The second F° level of three bosons on a centre of charge 6, by projecting the repulsion

Three identical spinless bosons of unit mass and charge −1 move around a fixed charge Z = 6. In the continuum and in atomic units, H = Σᵢ(pᵢ²/2 − 6/rᵢ) + Σᵢ<ⱼ 1/rᵢⱼ. The sector F° has L = 3 and odd parity, with multiplets at E₁ ≤ E₂ ≤ …. Enclose E₂.

Bounds and ranges are rounded outwards (lower ends down, upper ends up), with the blocks' levels rounded down. The shares kept and each step's gap come from the printed numbers.

Without repulsion the orbitals lie at −18/n², and F° begins with 1s²4f at −37.125; 1s²5f at −36.72; 1s²6f at −36.5. So E₂ ≥ −36.72. As Z → ∞ the second level becomes 1s²5f. The hydrogenic Slater integrals of 1s²5f, in units of Z, are F⁰ = 5/8 for 1s²; F⁰ = 0.04000, G³ = 1.160×10⁻⁵ for 1s5f.

For a projector P on pair functions, Cauchy–Schwarz gives 1/r₁₂ ≥ P(P r₁₂ P)⁻¹P (Bazley). With a single function this replaces ⟨1/r₁₂⟩ by 1/⟨r₁₂⟩. At Z = 6 the three pairs of 1s²5f F° are:
pair | number | ⟨1/r₁₂⟩ | ⟨r₁₂⟩ | share kept
1s² S | 1 | F⁰ = 3.750 | 0.3646 | 73%
1s5f F° | 2 | F⁰ + G³/7 = 0.2400 | 5.257 | 79%
Summed over pairs, that keeps 3.12 of a repulsion of 4.23.

Let P cover all pairs from 1s, 4f–5f, so that a boson outside this set feels no repulsion. Lower all omitted orbitals of each l to the first of them, written for instance ≥6f (Fox). This comparison Hamiltonian splits into blocks. The inner block, with all three in the set, has 14 states, starting at −33.760 and −33.502. The others have infinitely degenerate levels. Here are the lowest few, one for each symmetry of the core, which is named by its largest component:
1s² S + ≥6f: −33.258 − 18/36 ≥ −33.758
1s + ≥2p, ≥3d: −18.000 − 18/4 − 18/9 ≥ −24.500
The first undercuts −33.502, so E₂ ≥ −33.758.

Next we add hydrogenic shells or compact orbitals r^(l+j) exp(−12r), j = 0, 1, …, whose one-boson levels are also replaced by lower bounds. Compact (1,1) means one s and one p in all. At each step E₂ lies above the lesser of the two block columns, and below full CI in the same orbitals, all verified in interval arithmetic. Gaps are relative to 3.995, the best CI energy's rise above −36.72, and times leave out the integrals and the other moves.
step | added | states | inner block's second level | lowest other block | CI | gap | seconds | other moves tried, and their gaps
1 | 1s, 4f–5f | 14 | −33.502 | S + ≥6f at −33.758 | −32.365 | 35% | 0.04 | –
2 | compact (1,1) | 30 | −32.952 | S + ≥6f at −33.208 | −32.430 | 19% | 0.01 | 6f–7f: 25%
3 | 6f–7f | 131 | −33.029 | S + ≥8f at −32.990 | −32.633 | 9.9% | 0.03 | compact (2,2,1): 13%
4 | compact (2,2,1) | 226 | −32.856 | S + ≥8f at −32.816 | −32.698 | 4.0% | 0.06 | 8f: 9.9%
5 | compact (3,3,2,1) | 555 | −32.806 | S + ≥8f at −32.767 | −32.718 | 2.2% | 0.08 | 8f: 4.0%
6 | compact (5,4,3,2) | 1186 | −32.786 | S + ≥8f at −32.747 | −32.724 | 1.6% | 0.1 | 8f: 2.2%
7 | compact (7,6,5,4,3) | 4912 | −32.768 | S + ≥8f at −32.729 | −32.725 | 1.1% | 0.4 | 8f: 1.6%
8 | 8f | 5660 | −32.768 | S + ≥9f at −32.670 | −32.725 | 1.1% | 0.7 | –
Step 3 moves the limiting block's ≥6f to ≥8f, worth 18(1/36 − 1/64) = 0.219, and the bound, now set by the inner block, gains 0.179. Thus −32.768 ≤ E₂ ≤ −32.725, from step 8.

These diagnostics are uncertified, and use unrounded values. The last CI state's repulsion of 3.76 comes mainly from the pair symmetries below. The fourth column is the share that the projection misses in each step's own CI state. The last is how far the second inner level, whichever state that then is, falls if this symmetry's repulsion is dropped.
symmetry | pairs | repulsion | missed at steps 1–8 | fall
S | 1.00 | 3.44 | 27%, 6.5%, 6.5%, 3.0%, 2.1%, 1.7%, 1.2%, 1.2% | 3.55
F° | 2.00 | 0.317 | 17%, 17%, 0.47%, 0.48%, 0.48%, 0.46%, 0.37%, 0.36% | 0.399
In all 0.041 is missed, 97% of it in S pairs, against a last gap of 0.043. Traces aside, the CI state (in brackets, the inner block's) has 1.999 (1.999) s and 1.000 (1.000) f bosons, and in unscreened orbitals it includes 59% (56%) 1s²6f, 27% (30%) 1s²5f, 12% (13%) 1s²4f and 0.59% (0.63%) 1s²7f.

The F° continuum starts at the lowest S level of two bosons, which a separate calculation puts in [−32.407, −32.406]. So E₂ is bound by 0.318 to 0.362. Step 8's other eigenvalues put E₁ in [−32.949, −32.905]. With the inner block's next level in place of its second, the lower bound on E₃ first clears −32.725 at step 8, with −32.670, which proves E₃ − E₂ ≥ 0.055.

Beyond first order, Δ = E₂ + (51/50)Z² − 0.70500Z lies in [−0.278, −0.235]. Projection and CI at other charges give:
Z = 4 (1s, 4f–10f + 25 compact): E₂ in [−13.759, −13.734], Δ in [−0.259, −0.234]
Z = 10 (1s, 4f–8f + 25 compact): E₂ in [−95.271, −95.180], Δ in [−0.321, −0.230]